The spectral gap from a supersymmetric partner

(a) On the line let W = −(1/4)e^(−2x) + (1/2)e^(−x) + 6 and H₋ = −d²/dx² + W² − W′. Bound the gap Δ above its ground state.
(b) As in (a), with W = −(3/2)e^(−2x) + (1/2)e^(−x) + 6.

Bounds are rounded outwards (lower ones down, upper ones up). Percentages come from the rounded numbers as printed.

(a) With Q = d/dx + W, H₋ = Q†Q annihilates the normalizable exp(−∫W). QQ† has the same spectrum without that zero, so Δ is the lowest level of H = QQ† = −d²/dx² + V, with V = W² + W′. Put y = e^(−x) > 0, so that y′ = −y and V = y⁴/16 − y³/4 − 9y²/4 + 11y/2 + 36.

The Bakry–Émery bound Δ ≥ inf 2W′ says nothing, as 2W′ = y² − y gets down to about −0.25.

For real w(x), integrating ‖ψ′ + wψ‖² by parts gives H = A†A + U, with A = d/dx + w and U = V + w′ − w². As A†A ≥ 0, Δ ≥ inf U, and a number lies under U if the difference can be written with no negative term.

With w = ay², U = (1/16 − a²)y⁴ − y³/4 − (2a + 9/4)y² + 11y/2 + 36, and inf U is largest near a = −0.0327. For w = −y²/20,
  w′ = y²/10 and w² = y⁴/400
  U = 3y⁴/50 − y³/4 − 43y²/20 + 11y/2 + 36
  U − 115/8 = 3y⁴/50 − y³/4 − 43y²/20 + 11y/2 + 173/8 = (y − 45/8)²(3y²/50 + 17y/40 + 309/640) + (1/4)(y − 161/32)² + 165/8192 ≥ 0
so Δ ≥ 115/8 > 14.37.

With w = by² + a, U = (1/16 − b²)y⁴ − y³/4 − (2ab + 2b + 9/4)y² + 11y/2 + 36 − a², and inf U is largest near a = 3.71 and b = −0.154. For w = 18/5 − 3y²/20,
  w′ = 3y²/10 and w² = 9y⁴/400 − 27y²/25 + 324/25
  U = y⁴/25 − y³/4 − 87y²/100 + 11y/2 + 576/25
  U − 87/4 = y(y − 67/12)²(y/25 + 59/300) + (19/240)(y − 4)² + 109y/43200 + 7/300 ≥ 0
so Δ ≥ 87/4 = 21.75.

With w = ky² + by + a, U = (1/16 − k²)y⁴ − (2bk + 1/4)y³ − (2ak + b² + 2k + 9/4)y² + (−2ab − b + 11/2)y + 36 − a², and inf U is largest near a = 3.37, b = 0.576 and k = −0.250. For w = −y²/4 + 7y/12 + 10/3,
  w′ = y²/2 − 7y/12 and w² = y⁴/16 − 7y³/24 − 191y²/144 + 35y/9 + 100/9
  U = y³/24 − 61y²/144 + 37y/36 + 224/9
  U − 197/8 = y³/24 − 61y²/144 + 37y/36 + 19/72 = (y − 26/5)²(y/24 + 7/720) + y/450 + 1/1000 ≥ 0
so Δ ≥ 197/8 > 24.62.

No orthogonality is needed for an upper bound on the partner. Take ψ = φ = y^(19/2) e^(−2y), so that ψ′/φ = 2y − 19/2. Averaging over the normalized φ², ⟨yⁿ⁺¹⟩/⟨yⁿ⟩ = (n + 19)/4, so ⟨y⟩ = 19/4, ⟨y²⟩ = 95/4, ⟨y³⟩ = 1995/16 and ⟨y⁴⟩ = 21945/32. Then
  kinetic = ⟨4y² − 38y + 361/4⟩ = 95 − 361/2 + 361/4 = 19/4
  potential = ⟨y⁴/16 − y³/4 − 9y²/4 + 11y/2 + 36⟩ = 21945/512 − 1995/64 − 855/16 + 209/8 + 36 = 10433/512
and Δ ≤ 19/4 + 10433/512 = 12865/512 < 25.13.

So 24.62 ≤ Δ ≤ 25.13, a gap of 2.0% of Δ itself. Numerically (uncertified) Δ ≈ 24.904. On the same scale the lower bounds 14.37, 21.75 and 24.62 miss it by 42%, 13% and 1.1%, and the upper by 0.91%.

(b) Put y = e^(−x) > 0, so that y′ = −y and V = 9y⁴/4 − 3y³/2 − 59y²/4 + 11y/2 + 36.

The Bakry–Émery bound Δ ≥ inf 2W′ says nothing, as 2W′ = 6y² − y gets down to about −0.042.

With w = ay², U = (9/4 − a²)y⁴ − 3y³/2 − (2a + 59/4)y² + 11y/2 + 36, and inf U is largest near a = −0.252. For w = −y²/2,
  w′ = y² and w² = y⁴/4
  U = 2y⁴ − 3y³/2 − 55y²/4 + 11y/2 + 36
  U − 11 = 2y⁴ − 3y³/2 − 55y²/4 + 11y/2 + 25 = y(y − 2)²(2y + 13/2) + (17/4)(y − 41/17)² + 19/68 ≥ 0
so Δ ≥ 11.

With w = by² + a, U = (9/4 − b²)y⁴ − 3y³/2 − (2ab + 2b + 59/4)y² + 11y/2 + 36 − a², and inf U is largest near a = 3.90 and b = −1.23. For w = 31/8 − 5y²/4,
  w′ = 5y²/2 and w² = 25y⁴/16 − 155y²/16 + 961/64
  U = 11y⁴/16 − 3y³/2 − 41y²/16 + 11y/2 + 1343/64
  U − 15841/768 = (y − 25/12)²(11y²/16 + 131y/96 + 3661/57600) + (1091/14400)(y − 25/24)² ≥ 0
so Δ ≥ 15841/768 > 20.626.

With w = ky² + by + a, U = (9/4 − k²)y⁴ − (2bk + 3/2)y³ − (2ak + b² + 2k + 59/4)y² + (−2ab − b + 11/2)y + 36 − a², and inf U is largest near a = 3.78, b = 0.563 and k = −1.50. For w = −3y²/2 + 57y/100 + 189/50,
  w′ = 3y² − 57y/100 and w² = 9y⁴/4 − 171y³/100 − 110151y²/10000 + 10773y/2500 + 35721/2500
  U = 21y³/100 − 7349y²/10000 + 388y/625 + 54279/2500
  U − 65/3 = (21/100)y(y − 9/5)² + (211/10000)(y − 298/211)² + 1126/395625 ≥ 0
so Δ ≥ 65/3 > 21.666.

Take ψ = φ = y⁹ e^(−21y/4), so that ψ′/φ = 21y/4 − 9. Averaging over the normalized φ², ⟨yⁿ⁺¹⟩/⟨yⁿ⟩ = 2(n + 18)/21, so ⟨y⟩ = 12/7, ⟨y²⟩ = 152/49, ⟨y³⟩ = 6080/1029 and ⟨y⁴⟩ = 12160/1029. Then
  kinetic = ⟨441y²/16 − 189y/2 + 81⟩ = 171/2 − 162 + 81 = 9/2
  potential = ⟨9y⁴/4 − 3y³/2 − 59y²/4 + 11y/2 + 36⟩ = 9120/343 − 3040/343 − 2242/49 + 66/7 + 36 = 5968/343
and Δ ≤ 9/2 + 5968/343 = 15023/686 < 21.900.

So 21.666 ≤ Δ ≤ 21.900, a gap of 1.1% of Δ itself. Numerically (uncertified) Δ ≈ 21.7414. On the same scale the lower bounds 11.000, 20.626 and 21.666 miss it by 49%, 5.1% and 0.35%, and the upper by 0.73%.